Raising a 2-RDM bound without knowing the answer: 10 electrons in 8 orbitals of disulfane with its S1–S2 bond stretched to 3.55 Å

Disulfane (H₂S₂, SMILES SS, with its heavy atoms numbered from the left), with its S1–S2 bond stretched from 2.04 to 3.55 Å. Bond lengths in Å: S1–H3, S2–H4 1.34. We keep 10 electrons in 8 atom-centred combinations of RHF/cc-pVDZ orbitals, and freeze the other 24. They are 1 = sp(S1→H3), 2 = s(H3), 3 = sp(S2→H4), 4 = s(H4), 5 = p(S1→S2), 6 = p(S2→S1), 7 = p(S1), 8 = p(S2).

H = Σ h_pq E_pq + ½ Σ (pq|rs)(E_pq E_rs − δ_qr E_ps), where E_pq = a_p†a_q + b_p†b_q, and a and b annihilate up and down electrons. Our bounds are for this finite model, defined by these rounded integrals, with h_pq = h_qp, (pq|rs) = (qp|rs) = (rs|pq) and all others zero. Repulsion integrals under 2 were replaced by their mean field. All energies are in millihartree.
h11 = −3007, h22 = −2597, h33 = −3007, h44 = −2597, h55 = −2806, h66 = −2806, h77 = −2752, h88 = −2752, h12 = −383, h13 = −2, h14 = 1, h15 = −51, h16 = 1, h17 = −1, h18 = 3, h23 = 1, h24 = −1, h25 = −14, h28 = −2, h34 = −383, h35 = 1, h36 = −51, h37 = −3, h38 = 1, h46 = −14, h47 = 2, h57 = −3, h68 = 3, h78 = 1
(11|11) = 602, (11|22) = 434, (11|33) = 143, (11|44) = 130, (11|55) = 454, (11|66) = 158, (11|77) = 462, (11|88) = 143, (22|22) = 787, (22|33) = 130, (22|44) = 118, (22|55) = 315, (22|66) = 140, (22|77) = 321, (22|88) = 130, (33|33) = 602, (33|44) = 434, (33|55) = 158, (33|66) = 454, (33|77) = 143, (33|88) = 462, (44|44) = 787, (44|55) = 140, (44|66) = 315, (44|77) = 130, (44|88) = 321, (55|55) = 465, (55|66) = 177, (55|77) = 415, (55|88) = 157, (66|66) = 465, (66|77) = 157, (66|88) = 415, (77|77) = 472, (77|88) = 142, (88|88) = 472
(12|12) = 18, (15|15) = 42, (17|17) = 44, (25|25) = 4, (27|27) = 4, (34|34) = 18, (36|36) = 42, (38|38) = 44, (46|46) = 4, (48|48) = 4, (56|56) = 3, (57|57) = 26, (68|68) = 26
(11|12) = 29, (11|15) = 3, (11|16) = −2, (11|18) = 2, (11|26) = −2, (11|36) = 6, (11|46) = 3, (11|56) = −6, (22|12) = 36, (22|25) = −5, (22|26) = −5, (22|36) = 5, (22|38) = −2, (22|46) = 2, (22|68) = −3, (33|15) = 6, (33|25) = 3, (33|34) = 29, (33|35) = −2, (33|36) = 3, (33|37) = −2, (33|45) = −2, (33|56) = −6, (44|15) = 5, (44|17) = 2, (44|25) = 2, (44|34) = 36, (44|45) = −5, (44|46) = −5, (44|57) = 3, (55|12) = 2, (55|15) = 7, (55|36) = 8, (55|46) = 4, (55|56) = −3, (66|15) = 8, (66|25) = 4, (66|34) = 2, (66|36) = 7, (66|56) = −3, (77|12) = 3, (77|36) = 6, (77|46) = 3, (77|56) = −5, (88|15) = 6, (88|25) = 3, (88|34) = 3, (88|56) = −5
(15|16) = −2, (15|56) = 2, (17|27) = 2, (17|57) = 2, (35|36) = −2, (36|56) = 2, (38|48) = 2, (38|68) = 2

We want a good lower bound on the energy E of the lowest singlet, and will compare with a trial state only at the end. The variational 2-RDM (two-electron reduced density matrix) lower bound, or bootstrap, is a semidefinite program. Its unknowns are the one- and two-body moments (expectation values), and it minimizes ⟨H⟩ under conditions that the true state meets. The moments that it finds, the minimizer, need not be those of any state. They can be taken real, and averaged over spin rotations. We start with the sum rules ⟨N⟩ = 10, ⟨E_pq N⟩ = 10⟨E_pq⟩ and ⟨S²⟩ = 0, and with ⟨O†O⟩ ≥ 0 for every O that removes two electrons (the P condition), adds two (Q) or moves one (G). At each step we try further conditions, going on to larger ones, up to a limit, if none gains much. We shortlist them by their results, and from that list keep the cheapest that gains at least nine tenths as much as the best.

For orbital 1, say, n1 = E11, m1 = 2 − n1, q1 = n1 − 1, S1 is its spin, and z1 and s1 project on zero and single occupation. Numbers are computed in floating point unless they are called proved. Proved bounds are rounded outwards. Unproved energies and gains can be off by 1 in their last digit, as we round them so that they add up. Working uses the printed numbers, an expectation value given without working uses the unrounded moments, and a 0 may be a small number rounded.

Step 1. P, Q and G give −17430.759. We show a few of the moments, rounded, in units of 10⁻⁴.
moment | meaning | minimizer
q1 | excess electrons in sp(S1→H3) | 836
q3 | excess electrons in sp(S2→H4) | 836
q2 | excess electrons in s(H3) | −821
q1q2 | excess electrons in sp(S1→H3) times excess electrons in s(H3) | −4077
q3q4 | excess electrons in sp(S2→H4) times excess electrons in s(H4) | −4077
q5q6 | excess electrons in p(S1→S2) times excess electrons in p(S2→S1) | −513
S5·S6 | spin correlation of p(S1→S2) and p(S2→S1) | −6796
S1·S2 | spin correlation of sp(S1→H3) and s(H3) | −4424
S3·S4 | spin correlation of sp(S2→H4) and s(H4) | −4424
E21 | an electron from sp(S1→H3) to s(H3) | 9742
E43 | an electron from sp(S2→H4) to s(H4) | 9742
E65 | an electron from p(S1→S2) to p(S2→S1) | 4304

Erdahl's T1 condition is ⟨O†O + OO†⟩ ≥ 0 for any sum O of products of three annihilators. The three-body terms cancel. T2 is like T1, but for products of a creator followed by two annihilators. The negative eigenvalues of the whole T1 matrix, over spin orbitals, add up to −825 in those units, with most weight on products of the orbitals 126 (9%), 345 (9%), 125 (8%) and 346 (8%). Those of T2 add up to −5922, led by 5†12 (3%), 6†34 (3%), 5†34 (3%) and 6†12 (3%).

To find the numbered tests, we scan thousands of simple inequalities at the minimizer, and pick a few that it breaks, favouring short ones with a large estimated gain.

(1) This tests the spins and occupations of sp(S1→H3), s(H3) and p(S1→S2) with the T2 operators u = E51a2 and v = E52a1, writing (u,v) for ⟨u†v + vu†⟩.
(u,u) = ⟨½ + ½ q1q2 − ½ q1q5 − ½ q2q5 − 2 S1·S5⟩ = 5000 + ½(−4077) − ½(−68) − ½(81) − 2(399) = 2157
(v,v) = ⟨½ + ½ q1q2 − ½ q1q5 − ½ q2q5 − 2 S2·S5⟩ = 5000 + ½(−4077) − ½(−68) − ½(81) − 2(−404) = 3763
(u,v) = ⟨−¼ − ¼ q1q2 + ¼ q1q5 + ¼ q2q5 − S1·S2 + S1·S5 + S2·S5⟩ = −2500 − ¼(−4077) + ¼(−68) + ¼(81) − (−4424) + 399 + (−404) = 2941.5
For O = 4u − 3v, (O,O) = 16(2157) + 9(3763) − 24(2941.5) = −2217, which is impossible.

(2) An odd number of electrons in p(S1→S2) leaves a net spin. With Y = q5 and T = 2 S3 + 2 S4 + S5, Y + 2Tz is odd, so its square is at least 1, and averaging over rotations gives 3Y² + 4T² ≥ 3.
⟨Y²⟩ = ⟨1 − s5⟩ = 10000 − 9314 = 686
⟨T²⟩ = ⟨3 s3 + 3 s4 + ¾ s5 + 8 S3·S4 + 4 S3·S5 + 4 S4·S5⟩ = 3(5909) + 3(5918) + ¾(9314) + 8(−4424) + 4(−418) + 4(361) = 6846.5
⟨3Y² + 4T² − 3⟩ = 3(686) + 4(6846.5) − 30000 = −556, which is impossible.

T2′ extends T2 by letting each of its two squares add its own single annihilators, on any of the same orbitals, to O. Braces limit O to some orbitals. Three sets in braces give the orbitals for each of O's three factors. Doublet or quartet limits O to that spin. We can ask that a few orbitals have a positive reduced density matrix, with only the electron numbers and spins that the other orbitals can complete. Its higher moments are new unknowns, shared with any other condition on those orbitals.
A condition's cost is its number of Lagrange multipliers: one for an equation or inequality, and r(r + 1)/2 for each spin block with r rows, which makes 6304 for P, Q and G. Its least eigenvalue is that of its matrix at the current minimizer, in the moments' units, with a row for each distinct product of operators. Its gain is the rise in the bound when we add it and solve again. A density matrix has a row for each allowed state. Higher moments are chosen to make the least eigenvalue as large as possible, even where kept conditions share them.
To search for good orbitals for a type of condition, we estimate the gains of many choices, solve with up to three of the most promising, and list the best. Other candidates may just take the orbitals of a numbered test. In all we solve with 13 conditions, and list 9.
condition | cost | least eigenvalue | gain
(2) alone | 1 | – | 0.048
(1) alone | 1 | – | 0.109
T1 on {1,2,7} | 37 | −15 | 0.292
quartet T2 on {1,3,6}†{3,6}{4,6} | 45 | −12 | 0.367
T2′ on {5,8} | 81 | −9.0 | 0.002
density matrix of {1,2,5} | 105 | −3.7 | 1.224
density matrix of {3,4,5} | 105 | −2.4 | 0.816
density matrix of {3,4,6} | 105 | −3.7 | 1.224
T1 on {1,2}{1,5,7}{2,5,7} | 181 | −27 | 0.748
We keep the density matrix of {1,2,5}, and the bound rises to −17429.535.

Step 2. From here on we mostly pick moments that have changed a lot, or that a test below depends on.
moment | meaning | last minimizer | minimizer
q3q4 | excess electrons in sp(S2→H4) times excess electrons in s(H4) | −4077 | −4079
q4q5 | excess electrons in s(H4) times excess electrons in p(S1→S2) | −91 | −108
S1·S5 | spin correlation of sp(S1→H3) and p(S1→S2) | 399 | 263
S2·S5 | spin correlation of s(H3) and p(S1→S2) | −404 | −281
E21 | an electron from sp(S1→H3) to s(H3) | 9742 | 9754

The negative eigenvalues of T1 add up to −955, led by 126 (11%), 345 (9%), 346 (7%) and 125 (7%). Those of T2 add up to −5773, led by 6†34 (3%), 5†12 (3%), 5†34 (3%) and 6†12 (2%).

(3) This tests the amplitude for moving a pair from p(S2) to s(H4) with the T2′ operators u = q3a8, v = q4a8 and w = E84a4.
(u,u) = ⟨1 − s3⟩ = 10000 − 5907 = 4093
(v,v) = ⟨1 − s4⟩ = 10000 − 5917 = 4083
(w,w) = ⟨½ − ½ q4 − ½ s4 + ½ q4m8⟩ = 5000 − ½(−829) − ½(5917) + ½(−4) = 2454
(u,v) = ⟨q3q4⟩ = −4079
(u,w) = 0
(v,w) = ⟨−E48²⟩ = 401
For O = 8u + 8v − w, (O,O) = 64(4093) + 64(4083) + 2454 + 128(−4079) − 16(0) − 16(401) = −2810, which is impossible.

(4) An odd number of electrons in sp(S2→H4), s(H4) and p(S1→S2) leaves a net spin. With Y = q3 + q4 + q5 and T = S3 + S4 + S5, Y + 2Tz is odd, so 3Y² + 4T² ≥ 3.
⟨Y²⟩ = ⟨3 − s3 − s4 − s5 + 2 q3q4 + 2 q3q5 + 2 q4q5⟩ = 30000 − 5907 − 5917 − 9210 + 2(−4079) + 2(114) + 2(−108) = 820
⟨T²⟩ = ⟨¾ s3 + ¾ s4 + ¾ s5 + 2 S3·S4 + 2 S3·S5 + 2 S4·S5⟩ = ¾(5907) + ¾(5917) + ¾(9210) + 2(−4424) + 2(−409) + 2(368) = 6845.5
⟨3Y² + 4T² − 3⟩ = 3(820) + 4(6845.5) − 30000 = −158, which is impossible.

We solve with 11 conditions, and list 8.
condition | cost | least eigenvalue | gain
T1 on {3,4,8} | 37 | −16 | 0.362
(4) for every choice of orbitals | 56 | – | 0.021
density matrix of {3,4,5} | 105 | −3.2 | 0.878
density matrix of {3,4,6} | 105 | −3.5 | 1.316
quartet T2 on {3,4,6,7}†{3,5,6}{4,5,6} | 300 | −38 | 0.876
(3) for every choice of orbitals | 336 | – | 0.234
T1 on {5,6}{2,3,4}{1,2,3,4} | 543 | −41 | 0.228
T2′ on {3,4,6} | 606 | −41 | 1.097
We keep the density matrix of {3,4,6}, and the bound rises to −17428.219.

Step 3.
moment | meaning | last minimizer | minimizer
q3q5 | excess electrons in sp(S2→H4) times excess electrons in p(S1→S2) | 114 | 70
S3·S6 | spin correlation of sp(S2→H4) and p(S2→S1) | 396 | 262
S4·S5 | spin correlation of s(H4) and p(S1→S2) | 368 | 268
S4·S6 | spin correlation of s(H4) and p(S2→S1) | −414 | −281
E43 | an electron from sp(S2→H4) to s(H4) | 9742 | 9754

The negative eigenvalues of T1 add up to −1008, led by 126 (12%), 345 (12%), 125 (6%) and 346 (6%). Those of T2 add up to −5971, led by 5†12 (3%), 6†34 (3%), 5†34 (2%) and 6†12 (2%).

(5) An odd number of electrons in sp(S2→H4), s(H4), p(S1→S2) and p(S1) leaves a net spin. With Y = q3 + q4 + q5 − m7 and T = S3 + S4 + S5 + S7, Y + 2Tz is odd, so 3Y² + 4T² ≥ 3.
⟨Y²⟩ = ⟨3 + m7 − s3 − s4 − s5 + 2 z7 + 2 q3q4 + 2 q3q5 − 2 q3m7 + 2 q4q5 − 2 q4m7 − 2 q5m7⟩ = 540
⟨T²⟩ = ⟨¾ s3 + ¾ s4 + ¾ s5 + ¾ s7 + 2 S3·S4 + 2 S3·S5 + 2 S3·S7 + 2 S4·S5 + 2 S4·S7 + 2 S5·S7⟩ = 7060
⟨3Y² + 4T² − 3⟩ = 3(540) + 4(7060) − 30000 = −140, which is impossible.

We solve with 23 conditions, and list 12. From a long list like this one we also drop some at random, but never the best of all.
condition | cost | least eigenvalue | gain
(5) alone | 1 | – | 0.023
T1 on {4}{1,5,6}{3,5,7} | 189 | −43 | 0.121
T2′ on {3,4,6} | 606 | 0.18 | 0.000
T2′ on {3,4,5} | 606 | −15 | 0.019
quartet T2 on {5,6}†{1,2,4}{2,3,4,5,6,7,8} | 666 | −48 | 0.321
density matrix of {3,4,5,6} | 902 | −1.2 | 0.311
density matrix of {3,4,5,7} | 902 | −0.57 | 0.206
density matrices of {1,2,5,6} and {3,4,5,6} | 1804 | −1.2 | 0.640
T2′ on {5,6}†{1,4,6}{2,3,5,7} | 2253 | −42 | 0.293
T1 on {3,4,5,6,7,8} | 2695 | −47 | 0.366
T2′ on {3,4,5,6} | 2928 | −47 | 0.254
T2 on {1,2,5,6}†{1,2}{1,2,3,5,6,8} | 3906 | −53 | 0.357
The last addition has cut the gain of T2′ on {3,4,6} from 1.097 to 0.000. We keep the density matrices of {1,2,5,6} and {3,4,5,6}, and the bound rises to −17427.579.

Step 4.
moment | meaning | last minimizer | minimizer
m7 | holes in p(S1) | 270 | 68
S1·S7 | spin correlation of sp(S1→H3) and p(S1) | 27 | 5
S5·S8 | spin correlation of p(S1→S2) and p(S2) | −154 | −15
S6·S7 | spin correlation of p(S2→S1) and p(S1) | −154 | −15
E65 | an electron from p(S1→S2) to p(S2→S1) | 4232 | 4321

The negative eigenvalues of T1 add up to −1161, led by 126 (7%), 345 (7%), 125 (5%) and 346 (5%). Those of T2 add up to −5263, led by 5†12 (2%), 6†34 (2%), 5†34 (2%) and 6†12 (2%).

(6) An odd number of electrons in sp(S1→H3), s(H3), p(S1→S2) and p(S1) leaves a net spin. With Y = q1 + q2 + q5 − m7 and T = S1 + S2 + S5 + S7, Y + 2Tz is odd, so 3Y² + 4T² ≥ 3.
⟨Y²⟩ = ⟨3 + m7 − s1 − s2 − s5 + 2 z7 + 2 q1q2 + 2 q1q5 − 2 q1m7 + 2 q2q5 − 2 q2m7 − 2 q5m7⟩ = 502
⟨T²⟩ = ⟨¾ s1 + ¾ s2 + ¾ s5 + ¾ s7 + 2 S1·S2 + 2 S1·S5 + 2 S1·S7 + 2 S2·S5 + 2 S2·S7 + 2 S5·S7⟩ = 7111
⟨3Y² + 4T² − 3⟩ = 3(502) + 4(7111) − 30000 = −50, which is impossible.

We solve with 15 conditions, and list 11.
condition | cost | least eigenvalue | gain
(6) alone | 1 | – | 0.018
T2′ on {1,2,8} | 606 | −2.6 | 0.002
T1 on {3,4,6,7,8} | 875 | −4.1 | 0.070
density matrix of {3,4,6,7} | 902 | −0.29 | 0.114
density matrix of {1,2,5,7} | 902 | −0.08 | 0.088
T1 on {3,4,5,6,7,8} | 2695 | −7.3 | 0.105
quartet T2 on {1,2,3,4,5,6} | 4095 | −30 | 0.073
T2 on {1,2,4,6,8}†{1,5,6}{2,5,6,8} | 6085 | −18 | 0.113
T2′ on {1,2,5,6,8} | 10455 | −24 | 0.115
all of T1 | 15792 | −37 | 0.291
T2′ on {1,2,3,4,5,6}†{1,2,3,4,8}{1,3,4,5,6,8} | 46041 | −66 | 0.227
We keep all of T1, and the bound rises to −17427.288.

We stop here, as the conditions' gains have become small next to their total so far.

How much is still missing? The bound has risen by 3.471, while the sum of T2's negative eigenvalues, in units of 10⁻⁴, has gone from −5922 to −835. But that sum can't see what T2 itself misses, so a small one doesn't mean a small gap. To know, we need an upper bound.
A configuration lists the number of electrons in each orbital. The upper bound comes from a trial state, here the lowest singlet eigenvector, at −17426.819. Its main configurations, with their weights rounded down, are 11111122 32.8%, 11201122 13.7%, 20111122 13.7%, 02111122 9.1%, 11021122 9.1%, 20201122 5.7%. So the gap was 3.940 and is now 0.469, with 88% of it closed.

These four additions cost 17806. Leaving out each addition in turn would lose 0.000, 0.000, 0.164 and 0.291. So the density matrix of {1,2,5}, for one, could now be dropped. For comparison, P, Q and G would leave 1.502 with all of T1 at a cost of 15792, or 0.038 with all of T2′ at a cost of 164856.

For the conditions that we kept, the Lagrange multipliers write H as a constant plus terms with nonnegative expectation values (a sum-of-squares certificate, too long to print). Rounding them and the trial state, checking in exact arithmetic and rounding the result outwards proves −17427.289 ≤ E ≤ −17426.819.
Evaluating the certificate in the trial state shows where the remaining gap is, rounded so as to add up: 0.149 in Q, 0.179 in G, 0.001 in the density matrix of {1,2,5}, 0.040 in the density matrices of {1,2,5,6} and {3,4,5,6} and 0.100 in all of T1. The other conditions have under 0.001 each.